Weighted clusters for a compass–Γ-type model on a four-coordinated tetragonal net, K = (−1, −1), Γ = 1

Spins 1/2 with Pauli matrices σ = (X, Y, Z) sit on an infinite four-coordinated tetragonal net. Its 3D cell has four sites (A1 to A4), and A2(1,0,0) is A2 shifted by (1,0,0) cells. Each cell's eight bonds form two symmetry classes:
class 1, K₁ = −1: x-bonds A1–A2, A1–A2(1,0,0), A3–A4, A3–A4(0,−1,0) (making chains)
class 2, K₂ = −1: y-bonds A1–A3, A1–A3(1,1,0), A2–A4(1,0,1), A2–A4(0,1,1) (making chains)
H = Σ K σᵞᵢσᵞⱼ + Γ Σ (σᵅᵢσᵝⱼ + σᵝᵢσᵅⱼ) counts each bond once, with Γ = 1. Here γ is the bond's own axis, and α and β are the other two. Bound the ground-state energy per site, e.

Bounds are rounded outwards (lower ones down, upper ones up), and a tiny safety margin can shift even round values. Gaps and percentages come from the printed numbers.

Let k₁, k₂ be the means of ⟨σᵞσᵞ⟩ over each class and g₁, g₂ those of ⟨σᵅσᵝ + σᵝσᵅ⟩ over each class. Then e = −k₁ − k₂ + g₁ + g₂. One bond is diagonal in Bell states, with levels 1, 1, −3, 1. Term by term, e ≥ −2 × 3 = −6.0000.

Any state bounds e from above. These repeat a unit along the given cell vectors, perhaps with commuting or disjoint gates on top, so that interval arithmetic can evaluate them on the infinite lattice.
optimized unit | repeated by | e ≤
four unentangled spins | (1,0,0) (0,1,0) (0,0,1) | −2 + 10⁻⁶
four spins with 8 commuting gates exp(−iθSᶻSᶻ), one a bond, in local axes | (1,0,0) (0,1,0) (0,0,1) | −2.5256
one 16-site cluster | (2,−1,0) (1,0,1) (0,2,0) | −2.3743
one 16-site cluster joined by four 4-site gates | (2,−1,0) (1,0,1) (0,2,0) | −2.5510

For Anderson's cluster bound, spread one cell's total couplings, −4 for k₁, −4 for k₂, 4 for g₁ and 4 for g₂, over the matching terms in a cluster, to make an operator W. Averaged over its symmetry copies, ⟨W⟩ = 4e in the ground state, so e ≥ λ/4 for its lowest eigenvalue λ. The weights can be tuned, and other terms added with weights that cancel over equivalent places, since neither changes that average. These are four of 28 clusters tried with tuned weights, each the best trade-off of bound and simplicity in its size range, except II, picked as a weaker contrast:
I, A1 with its four neighbours: A1, A2, A2(1,0,0), A3, A3(1,1,0)
II, a hexagon: A1, A2, A1(−1,0,0), A3(0,1,0), A4, A3
III, A1 with its four neighbours and three further sites: A1, A2, A2(1,0,0), A4(1,0,1), A4(1,1,1), A3(1,1,1), A3, A3(1,1,0)
IV, A1 with its four neighbours and six further sites: A1, A2, A2(1,0,0), A3, A3(1,1,0), A4, A4(1,0,0), A1(1,0,0), A1(−1,0,0), A4(1,0,1), A4(1,1,1)

The table has certified lower bounds on e, with the number of free weights in brackets. The gap is from a row's best bound to the best trial state's energy, relative to that energy's magnitude, 2.5510.
cluster | sites | bonds by class | equal weights | tuned weights | added pair terms | added four-site terms | gap | seconds
I | 5 | 2+2 | −3.0001 | none free | −3.0001 (6) | none free | 18% | <0.1
II | 6 | 4+2 | −3.8558 | none free | −3.8558 (3) | none free | 51% | 0.1
III | 8 | 4+4 | −3.2875 | −2.9968 (4) | −2.9583 (59) | not run | 16% | 2
IV | 11 | 6+4 | −3.4180 | −2.9635 (6) | not run | not run | 16% | 8
On III, tuned weights close 39% of the gap from −3.2875 and added pair terms 5.2%. The 5 sites of I beat the 6 of II by 0.8557.

Number the sites of IV from 1 to 11. Each row's terms share its weight evenly.
for | terms | equal weight | mean in a ground state of that W | tuned weight
k₁ | 1–2, 1–3 | −4/3 | 0.247 | −3.4
k₁ | 2–9, 3–8 | −4/3 | 0.471 | −0.3
k₁ | 4–6, 5–7 | −4/3 | 0.718 | −0.3
k₂ | 1–4, 1–5 | −2 | 0.537 | −3.6
k₂ | 2–10, 3–11 | −2 | 0.772 | −0.4
g₁ | 1–2, 1–3 | 4/3 | −0.486 | 3.4
g₁ | 2–9, 3–8 | 4/3 | −0.935 | 0.3
g₁ | 4–6, 5–7 | 4/3 | −1.477 | 0.3
g₂ | 1–4, 1–5 | 2 | −1.041 | 3.6
g₂ | 2–10, 3–11 | 2 | −1.596 | 0.4
Equal weights let g₁ be −1.477 on 4–6 but −0.486 on the equivalent 1–2. Tuning gives these two terms the weights 0.15 and 1.7, and both means become −0.937 in a mixture of the tuned W's lowest states. With these rounded weights, interval Cholesky factorization proves W ≥ −11.8565, so e ≥ −2.9642. The table's −2.9635 comes from a separate certificate, with the weights tuned to seven decimals.

The best lower bound is the table's entry for III with added pair terms, whose certificate isn't printed. So −2.9583 ≤ e ≤ −2.5510, which is 0.5510 to 0.9583 below the unentangled state's −2. Diagonalizing 16 sites with periods (2,0,0) (1,0,1) (0,2,0) gives an uncertified −2.6397.
uncertified mean | optimum of cluster III | best trial state | difference × coefficient in e
k₁ | 0.4821 | 0.4324 | 0.0497
k₂ | 0.5039 | 0.4179 | 0.0860
g₁ | −0.9641 | −0.8648 | 0.0993
g₂ | −1.0081 | −0.8359 | 0.1722
The last column adds up to 0.4072, which differs from cluster III's gap of 0.4073 owing to rounding.

Retuning cluster III, without added terms, at other values of Γ gives these bounds, beside its uncertified means:
Γ | e ≥ | k₁ | k₂ | g₁ | g₂
0.25 | −1.6139 | 0.67 | 0.54 | −0.71 | −0.91
0.5 | −2.0419 | 0.63 | 0.51 | −0.85 | −0.95
0.75 | −2.5091 | 0.57 | 0.50 | −0.94 | −0.98
1.25 | −3.5076 | 0.41 | 0.51 | −1.09 | −0.98
1.5 | −4.0260 | 0.39 | 0.51 | −1.10 | −0.98
2 | −5.0723 | 0.37 | 0.50 | −1.11 | −0.99
Used as a trial state at another Γ, the original ground state has energy e + (g₁ + g₂)(Γ − 1), which can't be below that row's bound. Since e ≤ −2.5510, Γ = 2 gives g₁ + g₂ ≥ (−5.0723 + 2.5510)/1 ≥ −2.522 and Γ = 0.25 gives g₁ + g₂ ≤ (−1.6139 + 2.5510)/(−0.75) ≤ −1.249.